A particle in a floor plan of six rectangles

· A B
C D ·
E F ·

The columns are 3, 2 and 2 wide, and the rows, from the top, 4, 4 and 2 high. Bound the lowest eigenvalue λ of the continuum −∇² in the lettered region, with ψ = 0 on its walls. Then bound the probabilities of some well-occupied rectangles.

Bounds, including those on probabilities, are rounded outwards (lower ones down, upper ones up). Gaps and the probabilities' ranges come from the printed bounds.

Enlarging the region lowers λ, so the enclosing 7×10 box gives λ ≥ π²(1/49 + 1/100) ≥ 0.3001. Rounding it into a disc of the same area 46 also lowers it (Faber–Krahn), so λ ≥ 2.4048²π/46 ≥ 0.3949. Along a wall-to-wall chord of length ℓ, the kinetic energy is at least π²/ℓ² per unit probability. Summed over the axis-parallel chords through a point, 1/ℓ² is 1/100 + 1/25 = 1/20 in D and F; 1/36 + 1/25 = 61/900 in C and E; 1/100 + 1/16 = 29/400 in A; 1/16 + 1/16 = 1/8 in B. So λ ≥ π²/20 ≥ 0.4934.

The inscribed 5×6 rectangle CDEF gives λ ≤ 61π²/900 ≤ 0.6690. A better trial state mixes the normalized ground states of two rectangles, each extended by zero: u₁ on CDEF (5×6, level 0.6690) and u₂ on ADF (2×10, level 2.567). Where they overlap, (∫uᵢuⱼ, ∫∇uᵢ·∇uⱼ) is (0.334, 0.165) for u₁u₂. These are rounded to the safe side, and ψ = 25u₁ + u₂ has ∫ψ² ≥ 642.7 and ∫|∇ψ|² ≤ 428.942, so λ ≤ 0.6675.

Hersch's method gives each shared edge its own number p, and adds p∫ψ² over that edge to the energy on one side and −p∫ψ² on the other, which changes nothing in total. Each rectangle then separates into intervals with these Robin coefficients at their ends (∞ at walls), and λ is at least the lowest rectangle's level. The table gives each interval's two coefficients and its ground state, with rounded constants and coordinates measured within the rectangle, and adds up the exact levels, each rounded down.

rectangle | x ends: ground state | y ends: ground state | level ≥
A | (∞, 0.48): sin(1.01x) | (−0.62, ∞): sinh(0.611(4−y)) | 1.015 − 0.373 = 0.642
B | (−0.48, ∞): sin(0.173(2−x)) | (∞, ∞): sin(πy/4) | 0.029 + 0.616 = 0.645
C | (∞, 0.13): sin(0.595x) | (0.34, ∞): sin(0.534(4−y)) | 0.354 + 0.285 = 0.639
D | (−0.13, ∞): sin(0.693(2−x)) | (0.28, 0.62): sin(0.401(4−y) + 0.57) | 0.479 + 0.161 = 0.640
E | (∞, 0.25): sin(0.647x) | (∞, −0.34): sin(0.475y) | 0.418 + 0.225 = 0.643
F | (−0.25, ∞): sin(0.583(2−x)) | (∞, −0.28): sin(0.550y) | 0.339 + 0.302 = 0.641

Hence λ ≥ 0.639, set by C. Subdividing tightens this. Each row below uses the optimal p on its grid for the lower bound, and Rayleigh–Ritz with piecewise biquadratic functions for the upper one. Graded parts grow as 1:3:5:… from both ends.

parts per side | numbers p | functions | lower | upper | gap/upper | time
1 | 6 | 13 | 0.640 | 0.668 | 4.2% | 7 ms
2 equal | 36 | 73 | 0.6510 | 0.6608 | 1.5% | 10 ms
4 equal | 168 | 337 | 0.6555 | 0.6596 | 0.62% | 30 ms
8 equal | 720 | 1441 | 0.6575 | 0.6593 | 0.27% | 80 ms
8 graded | 720 | 1441 | 0.65830 | 0.65907 | 0.12% | 70 ms
16 graded | 2976 | 5953 | 0.65881 | 0.65903 | 0.033% | 0.3 s

The certificate's 0.639 closes 88% of the gap between the chords' 0.4934 and the upper bound 0.65903.

Add a potential ±v where the ground state has probability P. As a trial state it gives λ(±v) ≤ λ ± vP, so with λ ≤ 0.65903, Hersch's lower bounds on λ(+v) and λ(−v) confine P.

place | v | λ(+v) ≥ | λ(−v) ≥ | proved range of P | best trial state
C | 0.05 | 0.68591 | 0.63070 | 53.7% to 56.7% | 55.2%
D | 0.05 | 0.67137 | 0.64542 | 24.6% to 27.3% | 25.9%
E | 0.05 | 0.66492 | 0.65208 | 11.7% to 13.9% | 12.9%
F | 0.1 | 0.66414 | 0.65273 | 5.1% to 6.3% | 5.7%